Two proposed lower bounds for masses 3, 1 and ∞ and charges −1, −1/2 and 2

In the 3D continuum (ħ = 1), three particles with masses 3, 1 and ∞ and charges −1, −1/2 and 2 have
H = p₁²/6 + p₂²/2 + 1/(2r₁₂) − 2/r₁₃ − 1/r₂₃.
E is the bottom of the spectrum, with particle 3 fixed.
Test these claims.
(a) The exact ground state has ⟨1/r₁₂⟩ ≥ 1/(⟨r₁₃⟩ + ⟨r₂₃⟩), and 1s orbitals have ⟨r⟩ = 1/4 and 3/2, so E ≥ −13/2 + (1/2)/(1/4 + 3/2).
(b) In exp(−6r₁₃ − r₂₃), H has a mean of −6.01895 and a variance of 0.2040. Free particles have energy 0, so by Temple's inequality E ≥ −6.01895 − 0.2040/6.01895.

Final and intermediate bounds are rounded outwards (lower ones down, upper ones up) unless marked otherwise, with their coefficients rounded in the safe direction and a claim's variance up. The gap comes from the printed bounds.

1. A trial state. Any state's mean energy bounds E from above. Put r₁₂ = x + y, r₁₃ = x + z, r₂₃ = y + z, with volume r₁₂r₁₃r₂₃ dx dy dz. For the weight exp(−αx − βy − γz), let Π = αβγ. In units of 1/Π³, the overlap (the integral of 1) is 2(α + β + γ)(αβ + αγ + βγ) − 4Π, and the integral of 1/r₁₂ is 2α²β² + (α + β + γ)Π. By parts, ψ = e^(−F) has ⟨p²⟩ = ⟨∇²F⟩/2. Take ψ = exp(−11r₁₃/2 − r₂₃/2).
ψ² has (α, β, γ) = (11, 1, 12), Π = 132 and overlap 2·24·155 − 4·132 = 6912. 1/r₁₂ gives 2·11² + 3168 = 3410, 1/r₁₃ gives 2·132² + 3168 = 38016 and 1/r₂₃ gives 2·12² + 3168 = 3456.
Then p₁² gives (11/2)·38016 = 209088 and p₂² gives (1/2)·3456 = 1728. The kinetic energy is (1/6)·209088 + (1/2)·1728 = 35712 and the net attraction is −(1/2)·3410 + 2·38016 + 3456 = 77783.
Multiplying the exponents by λ gives ⟨H⟩ ≤ 5.16667λ² − 11.2533λ. At λ ≈ 1.089, E ≤ −11.2533²/(4·5.16667) ≤ −6.1275.

2. A bound that holds. Without 1/(2r₁₂) the ground state is exp(−6r₁₃ − r₂₃), at −6 − 1/2 = −13/2, and the next level is 3/8 higher. The bare ground state has ⟨r₁₂⟩ = 3/12 + 3/2 − (3·6² + 7·6 + 3·1²)/(2·7³) ≤ 1.527, so by Cauchy–Schwarz 1/(2r₁₂) is at least (1/2)/1.527 times its projector. That lifts this one state and leaves the next level where it is.
E ≥ −13/2 + min((1/2)/1.527, 3/8) ≥ −6.1726.

3. The claims.
(a) comes to −6.2142 (rounded up). That's true, as E ≥ −6.1726, but the argument fails. Those radii belong to the bare orbitals, and nothing here bounds the exact state's.
(b) comes to −6.0529 (rounded down), and is false: the trial state lies at least 0.0746 below it. Temple needs the rest of the spectrum to lie above 0, but a continuum already starts at −6.

Result: −6.1726 ≤ E ≤ −6.1275. The gap is 0.74% of the trial state's total binding, 6.1275.